A strict-correlation bound on the ground state of three electrons hopping on 8 sites of a kagome lattice

A finite lattice model has three spin-½ electrons, at most two per site. Along two unit vectors at 60°, the sites are A (2,0), B (1,1), C (2,1), D (3,1), E (0,2), F (2,2), G (0,3), H (0,4):

    A
   B C D
  E   F
   G
    H

The Coulomb pair energy 60/r is rounded to w = 60, 35, 30, 23, 20, 17 at squared distances r² = 1, 3, 4, 7, 9, 12. A pair on one site has w = 90. An attraction −w to H (−90 on the site itself) gives the rounded site energies v = A −17, B −23, C −23, D −20, E −30, F −30, G −60, H −90. With n_i counting the particles on site i, the Hamiltonian is Ĥ = T + Σ v_i n_i + W, where W is the total repulsion and T hops with amplitude −t = −5 along the bonds AB, AC, BC, BE, CD, CF, DF, EG, GH. E₀ is its lowest eigenvalue.

Bounds are rounded outwards (lower ones down, upper ones up). Gaps come from the printed numbers.

The pair energies are
   A  B  C  D  E  F  G  H
A 90 60 60 35 30 30 23 17
B    90 60 30 60 35 35 23
C       90 60 35 60 30 23
D          90 23 60 23 20
E             90 30 60 30
F                90 35 30
G                   90 60
H                      90

Upper bounds. Without hopping, the best configuration (list of occupied sites) is AHH, with repulsion 17 + 17 + 90 = 124 and site energy −197, so E₀ ≤ −73. A trial vector from diagonalizing 224 states of least |S_z| gives E₀ ≤ −86.49, with ⟨n⟩ = A 0.31, B 0.13, C 0.30, D 0.19, E 0.05, F 0.06, G 0.35, H 1.61. Gaps are relative to the 13.49 that hopping gains.

Lower bounds. For any potential u, Ĥ = (T + Σ (v_i + u_i) n_i) + (W − Σ u_i n_i). The first part describes free fermions, and is at least the sum of its lowest filled levels, which are rounded down here. The second is classical, and is at least its minimum over the 112 configurations.
1. Take u = 0. The filled levels sum to −2·90.83 − 60.02 = −241.68. The classical minimum is 72, at ADH. So E₀ ≥ −169.68 (gap 617%).
2. Take u = −v, which leaves bare hopping. The filled levels sum to −2·13.22 − 7.87 = −34.31. The classical minimum is 124 − 197 = −73, at AHH. So E₀ ≥ −107.31 (gap 154%).
3. Take the mean field of the trial occupations, Σ_{j≠i} w_ij ⟨n_j⟩ + 45⟨n_i⟩, rounded and shifted: u = (0, 18, 19, 1, 20, 23, 58, 31). The filled levels sum to −2·59.44 − 24.38 = −143.26. The classical minimum is 113 − 108 = 5, at CGH. So E₀ ≥ −138.26 (gap 384%).
4. Maximize over u, which is Kohn–Sham theory with the strictly correlated functional, and round: u = (0, 13, 13, 3, 13, 18, 43, 66). The filled levels sum to −2·27.48 − 26.03 = −80.99. The classical minimum is 100 − 109 = −9, at AGH (tied with BDH, BFH, BHH, CGH, CHH, DEH and DGH). So E₀ ≥ −89.99 (gap 26%).

Before u is rounded, mixtures of the free ground states and of the classical minima share one density, A 0.27, B 0.18, C 0.30, D 0.24, E 0.23, F 0.13, G 0.51, H 1.13 (uncertified; rounding makes them total 2.99). The determinant of the filled levels is itself a trial state, with energy at most −72.9. The gap of 3.50 has two sources: the trial vector lies 1.85 above step 4's sum of levels and 1.65 above its classical minimum. Eight of the vector's likeliest configurations are
configuration | repulsion W | Σu | W − Σu above its minimum | probability
AHH | 17 + 17 + 90 = 124 | 132 | 1 | 0.199
CHH | 23 + 23 + 90 = 136 | 145 | 0 | 0.188
AGH | 23 + 17 + 60 = 100 | 109 | 0 | 0.106
CGH | 30 + 23 + 60 = 113 | 122 | 0 | 0.102
BHH | 23 + 23 + 90 = 136 | 145 | 0 | 0.096
DHH | 20 + 20 + 90 = 130 | 135 | 4 | 0.092
DGH | 23 + 20 + 60 = 103 | 112 | 0 | 0.075
BGH | 35 + 23 + 60 = 118 | 122 | 5 | 0.034

Changing the hopping, with u optimized anew and each gap relative to that hopping's gain:
t | E₀ ≥, with u = 0 | E₀ ≥, best u | E₀ ≤ | gap
1 | −168.1 | −73.812 | −73.703 | 16%
3 | −168.6 | −80.40 | −78.90 | 25%
5 | −169.7 | −89.99 | −86.49 | 26%
10 | −174.7 | −117.42 | −108.21 | 26%
30 | −255.3 | −231.85 | −210.95 | 15%
100 | −713.3 | −682.93 | −665.87 | 2.9%